Counting the levels of a shifted logarithmic potential

In the continuum in three dimensions, H = −∇² + V(r) (ħ = 1, mass ½), with V(r) = 50 ln(1 + r). For E = 80, 70 and 58, limit the number N(ℓ) of levels below E with angular momentum ℓ, and the total Σ(2ℓ + 1)N(ℓ).

Limits and their constants are rounded outwards to the digits shown (lower ones down, upper ones up), before being turned into whole counts. The tables' limits and the percentages come from the printed numbers.

In t = ln r, N(ℓ) counts the levels of −d²/dt² − q below −λ², where λ = ℓ + ½ and q = r²(E − V). At E = 80, q = 80r² − 50r² ln(1 + r), which peaks at r ≈ 2.5 and vanishes at 3.95. As q ≤ 108.55 ≤ 10.5², only ℓ ≤ 9 can count (Hardy). Each nodal interval needs its own share of ∫q₊^p dt, where q₊ = max(q, 0) (Bargmann for p = 1, otherwise Glaser–Martin–Grosse–Thirring):
∫q₊ dt ≈ 136.51, times 1/2, gives N ≤ 68.26/λ
∫q₊² dt ≈ 10116, times 3/16, gives N ≤ 1897/λ³
∫q₊⁴ dt ≈ 8.2797×10⁷, times 945/8192, gives N ≤ 9552000/λ⁷
∫√q₊ dt ≈ 19.809, times 2/π, gives N ≤ 12.62, as V is monotonic (Calogero–Cohn)
Solvable wells in t, with y ∝ r^b, give both limits. Morse's c + A(2y − y²) has ⌈(√A − √(λ² − c))/|b| − ½⌉ levels. Pöschl and Teller's c + Ay/(1 + y)² has ⌈(√(A + b²/4) − 2√(λ² − c))/b − ½⌉ levels. A negative count means none. Interval arithmetic proves:
(a) Aimed at ℓ = 0, y = (r/2.5)^(3/2) allows q ≥ −4.02 + 110(2y − y²), so N ≥ ⌈6.492 − 2√(λ² + 4.02)/3⌉.
(b) Aimed at ℓ = 6, y = (r/2.2)⁴ allows q ≤ 31.45 + 372y/(1 + y)², so N ≤ ⌈4.348 − √(λ² − 31.45)/2⌉ for λ² > 31.45.
(c) Aimed at ℓ = 0, y = r/2.3 allows q ≤ 110(2y − y²), so N ≤ ⌈9.989 − λ⌉.
The table has the three integral limits that depend on λ, which are to be rounded down, and the lettered ones, which are to be rounded up. Then come the range that all the limits prove, Calogero and Cohn's included, and the true N from a validated node count.
ℓ | p=1 | p=2 | p=4 | (a) | (b) | (c) | proved | N
0 | 136.6 | 15200 | 1230000000 | 5.11 | none | 9.49 | 6–10 | 6
1 | 45.6 | 563 | 560000 | 4.82 | none | 8.49 | 5–9 | 6
2 | 27.4 | 122 | 15700 | 4.35 | none | 7.49 | 5–8 | 5
3 | 19.6 | 44.3 | 1490 | 3.80 | none | 6.49 | 4–7 | 4
4 | 15.2 | 20.9 | 256 | 3.20 | none | 5.49 | 4–6 | 4
5 | 12.5 | 11.5 | 62.8 | 2.58 | none | 4.49 | 3–5 | 3
6 | 10.6 | 6.91 | 19.5 | 1.95 | 2.71 | 3.49 | 2–3 | 3
7 | 9.11 | 4.50 | 7.16 | 1.31 | 1.86 | 2.49 | 2 | 2
8 | 8.04 | 3.09 | 2.98 | 0.66 | 1.16 | 1.49 | 1–2 | 1
9 | 7.19 | 2.22 | 1.37 | 0.01 | 0.52 | 0.49 | 1 | 1
The total, 251, is bracketed by 6 + 15 + 25 + 28 + 36 + 33 + 26 + 30 + 17 + 19 = 235 and 10 + 27 + 40 + 49 + 54 + 55 + 39 + 30 + 34 + 19 = 357. For ℓ ≤ 9, Bargmann alone allows 1340, and all the integrals 612. Numerically, as λ rises from ½, N drops at λ ≈ 1.52, 3.27, 4.94, 6.55, 8.12 and 9.66. These have Σλ ≈ 34.06 and Σλ³ ≈ 1877, which are 50% and 99% of their Lieb–Thirring limits, 68.26 and 1897.

At E = 70, q = 70r² − 50r² ln(1 + r), which peaks at r ≈ 1.9 and vanishes at 3.06. As q ≤ 60.54 ≤ 8.5², only ℓ ≤ 7 can count. The integrals are about 75.298, 3110.1, 7914900 and 14.650, so N ≤ 37.65/λ, 583.2/λ³, 913100/λ⁷ and 9.33.
(a) Aimed at ℓ = 0, y = (r/1.9)^(3/2) allows q ≥ −1.98 + 57(2y − y²), so N ≥ ⌈4.533 − 2√(λ² + 1.98)/3⌉.
(b) Aimed at ℓ = 5, y = (r/1.8)⁴ allows q ≤ 22.37 + 164y/(1 + y)², so N ≤ ⌈2.741 − √(λ² − 22.37)/2⌉ for λ² > 22.37.
(c) Aimed at ℓ = 0, y = (r/1.4)^(5/2) allows q ≤ 0.24 + 324y/(1 + y)², so N ≤ ⌈6.718 − 4√(λ² − 0.24)/5⌉.
ℓ | p=1 | p=2 | p=4 | (a) | (b) | (c) | proved | N
0 | 75.3 | 4670 | 117000000 | 3.53 | none | 6.64 | 4–7 | 4
1 | 25.1 | 173 | 53500 | 3.16 | none | 5.59 | 4–6 | 4
2 | 15.1 | 37.4 | 1500 | 2.62 | none | 4.76 | 3–5 | 3
3 | 10.8 | 13.7 | 142 | 2.01 | none | 3.95 | 3–4 | 3
4 | 8.37 | 6.40 | 24.5 | 1.38 | none | 3.14 | 2–4 | 2
5 | 6.85 | 3.51 | 5.998 | 0.74 | 1.34 | 2.34 | 1–2 | 1
6 | 5.80 | 2.13 | 1.87 | 0.09 | 0.52 | 1.54 | 1 | 1
7 | 5.02 | 1.39 | 0.69 | −0.56 | −0.16 | 0.74 | 0 | 0
The total, 94, is bracketed by 4 + 12 + 15 + 21 + 18 + 11 + 13 = 94 and 7 + 18 + 25 + 28 + 36 + 22 + 13 = 149.

At E = 58, q = 58r² − 50r² ln(1 + r), which peaks at r ≈ 1.4 and vanishes at 2.19. As q ≤ 27.9 ≤ 5.5², only ℓ ≤ 4 can count. The integrals are about 34.199, 650.21, 351140 and 9.8211, so N ≤ 17.10/λ, 122.0/λ³, 40510/λ⁷ and 6.26.
(a) Aimed at ℓ = 3, y = (r/1.4)^(3/2) allows q ≥ −3.39 + 31(2y − y²), so N ≥ ⌈3.211 − 2√(λ² + 3.39)/3⌉.
(b) Aimed at ℓ = 0, y = (r/1.3)^(3/2) allows q ≥ −0.99 + 24(2y − y²), so N ≥ ⌈2.765 − 2√(λ² + 0.99)/3⌉.
(c) Aimed at ℓ = 3, y = (r/1.3)³ allows q ≤ 4.64 + 96y/(1 + y)², so N ≤ ⌈2.805 − 2√(λ² − 4.64)/3⌉ for λ² > 4.64.
(d) Aimed at ℓ = 0, y = r^(5/2) allows q ≤ 0.08 + 148y/(1 + y)², so N ≤ ⌈4.392 − 4√(λ² − 0.08)/5⌉.
ℓ | p=1 | p=2 | p=4 | (a) | (b) | (c) | (d) | proved | N
0 | 34.2 | 976 | 5190000 | 1.93 | 2.02 | none | 4.07 | 3–5 | 3
1 | 11.4 | 36.2 | 2380 | 1.62 | 1.56 | none | 3.22 | 2–4 | 2
2 | 6.84 | 7.81 | 66.4 | 1.14 | 0.97 | 1.96 | 2.41 | 2 | 2
3 | 4.89 | 2.85 | 6.30 | 0.57 | 0.33 | 0.97 | 1.61 | 1 | 1
4 | 3.80 | 1.34 | 1.09 | −0.04 | −0.31 | 0.18 | 0.80 | 0–1 | 0
The total, 26, is bracketed by 3 + 6 + 10 + 7 = 26 and 5 + 12 + 10 + 7 + 9 = 43.